Lowest energy at 8 flux quanta per cell in a hexagonal lattice with plane group p6

A spinless charge in the infinite plane has H = (−i∇ − A)² + V, with

V = 0.3 C₁ − 0.3 C₂
C₁ = cos(3x − 2y) + cos(2x + y) + cos(x − 3y)
C₂ = cos 3x + cos 3y + cos(3x − 3y)

The coordinates are the phases bᵢ·r of the cell's reciprocal basis, so ∇² = ∂x² + ∂x∂y + ∂y², with energies in units of ħ²b₁²/2m. Reciprocal vectors G = (h, j) have integer entries, and |G|² = h² + hj + j². Lengths are in units of 1/b₁. The field B = curl A is uniform, and B times the cell's area is 2π × 8. Bound the bottom E₀ of the spectrum.

Bounds are rounded outwards (lower ones down, upper ones up) unless marked ≈, and the factors exp(−X/2) and √(1 − exp(−X)) below are rounded up. Percentages come from the printed numbers.

The cell's area is 4π²/√0.75, so B ≈ 1.1026578, and without V the Landau levels are (2n + 1)B. Term by term V ≥ −(0.3×3 + 0.3×3) = −1.8, and subdividing the cell proves V ≥ v = −1.36. Hence E₀ ≥ B + v ≥ −0.258. By the diamagnetic inequality, E₀ is also at least its value with no field, which plane waves put above −0.035. To mix the two, let K = (−i∇ − A)² ≥ B and write H = 0.8K + (0.2K + V). The bracket is at least the bottom of −0.2∇² + V, which plane waves put above −0.186. So E₀ ≥ 0.8B − 0.186 ≥ 0.696, better than either.

Let P project on the lowest Landau level. It turns a wave exp(iG·r) into exp(−X/2) times a unitary, with X = |G|²/2B. These are the waves of V and V²:

wave | G² | sum of coefficients' sizes ≤ | X | exp(−X/2) ≤
C₁ | 7 | 3 | 3.17 | 0.205
C₂ | 9 | 3 | 4.081 | 0.130
C₃ = cos x + cos y + cos(x − y) | 1 | 3 | 0.453 | 0.798
C₄ = cos 2x + cos 2y + cos(2x − 2y) | 4 | 3 | 1.814 | 0.404
C₅ = cos(4x − 3y) + cos(3x + y) + cos(x − 4y) | 13 | 3 | 5.89 | 0.053
C₆ = cos(5x − 2y) + cos(3x − 5y) + cos(2x + 3y) | 19 | 3 | 8.62 | 0.014
C₇ = cos(5x − y) + cos(4x − 5y) + cos(x + 4y) | 21 | 3 | 9.52 | 0.009
C₈ = cos(6x − 3y) + cos(3x − 6y) + cos(3x + 3y) | 27 | 3 | 12.2 | 0.003
C₉ = cos(6x − 2y) + cos(4x − 6y) + cos(2x + 4y) | 28 | 3 | 12.7 | 0.002
C₁₀ = cos(6x − 4y) + cos(4x + 2y) + cos(2x − 6y) | 28 | 3 | 12.7 | 0.002
C₁₁ = cos(6x − 5y) + cos(5x + y) + cos(x − 6y) | 31 | 3 | 14.1 | 0.001
C₁₂ = cos 6x + cos 6y + cos(6x − 6y) | 36 | 3 | 16.3 | 0.001

So ‖PVP‖ ≤ 0.9×0.205 + 0.9×0.13 = 0.3015. Each wave leaks out of the level with amplitude √(1 − exp(−X)), so the squared coupling to higher levels is at most (0.9×0.979 + 0.9×0.992)² ≤ 3.147. It's also at most ‖PV²P‖, and
V² = 0.27 + 0.09 C₁ + 0.09 C₂ − 0.09 C₃ − 0.09 C₄ − 0.09 C₅ − 0.09 C₆ + 0.09 C₇ + 0.09 C₈ − 0.09 C₉ + 0.045 C₁₀ − 0.09 C₁₁ + 0.045 C₁₂
makes that at most 0.27 + 0.27×0.205 + 0.27×0.13 + 0.27×0.798 + 0.27×0.404 + 0.27×0.053 + 0.27×0.014 + 0.27×0.009 + 0.27×0.003 + 0.27×0.002 + 0.135×0.002 + 0.27×0.001 + 0.135×0.001 ≤ 0.708. The two blocks of H are at least B − 0.3015 ≥ 0.8011 and 3B + v ≥ 1.9479. The 2×2 matrix with that diagonal and squared coupling 0.708 gives E₀ ≥ 0.356, which is no improvement. From above, the level's Gaussian state damps each wave by exp(−X). Centred at (2/3, 4/3)π, where C₁ ≈ −1.50 and C₂ ≈ 3.00, it gives E₀ ≤ 1.069.

The unitaries for (1, 0) and (0, 1) commute up to exp(±2πi × 1/8), so they reduce to 8×8 clock and shift matrices, times phases exp(iθ₁) and exp(iθ₂). Now let P keep N levels. At each θ, Ritz's method gives an upper bound. Any E < (2N + 1)B + v is a lower one if no eigenvalue falls below it on subtracting [PV²P − (PVP)²]/[(2N + 1)B + v − E] (Schur). The best state's energy is stationary in θ, so a grid of half-spacing δ misses it by at most ½Σ|V(G)|(|h| + |j|)²δ² ≈ 15.6δ², an allowance that the lower bounds include.

N | (2N + 1)B + v | E₀ ≥ | E₀ ≤ | width/(B − E₀) | allowance for θ | time
1 | 1.95 | 0.735 | 0.927 | 95% | 0.00083 | 2.6 s
2 | 4.15 | 0.857 | 0.925 | 34% | 0.00083 | 0.9 s
4 | 8.56 | 0.893 | 0.919 | 13% | 9.2×10⁻⁵ | 2.8 s
8 | 17.39 | 0.90145 | 0.90215 | 0.35% | 1.0×10⁻⁵ | 10 s
14 | 30.62 | 0.901558 | 0.901577 | 0.0094% | 1.0×10⁻⁵ | 23 s

So 0.901558 ≤ E₀ ≤ 0.901577, and the lattice lowers the energy by between 0.201080 and 0.201100. The lowest level's upper bound alone finds 87% of the proved 0.201080. At other fields:

flux quanta | B | E₀ | B − E₀
0 | 0 | [−0.035, −0.034] | [0.034, 0.035]
4 | 0.5513 | [0.486, 0.491] | [0.060, 0.066]
8 | 1.1026578 | [0.901558, 0.901577] | [0.201080, 0.201100]
16 | 2.2053 | [1.881, 1.882] | [0.323, 0.325]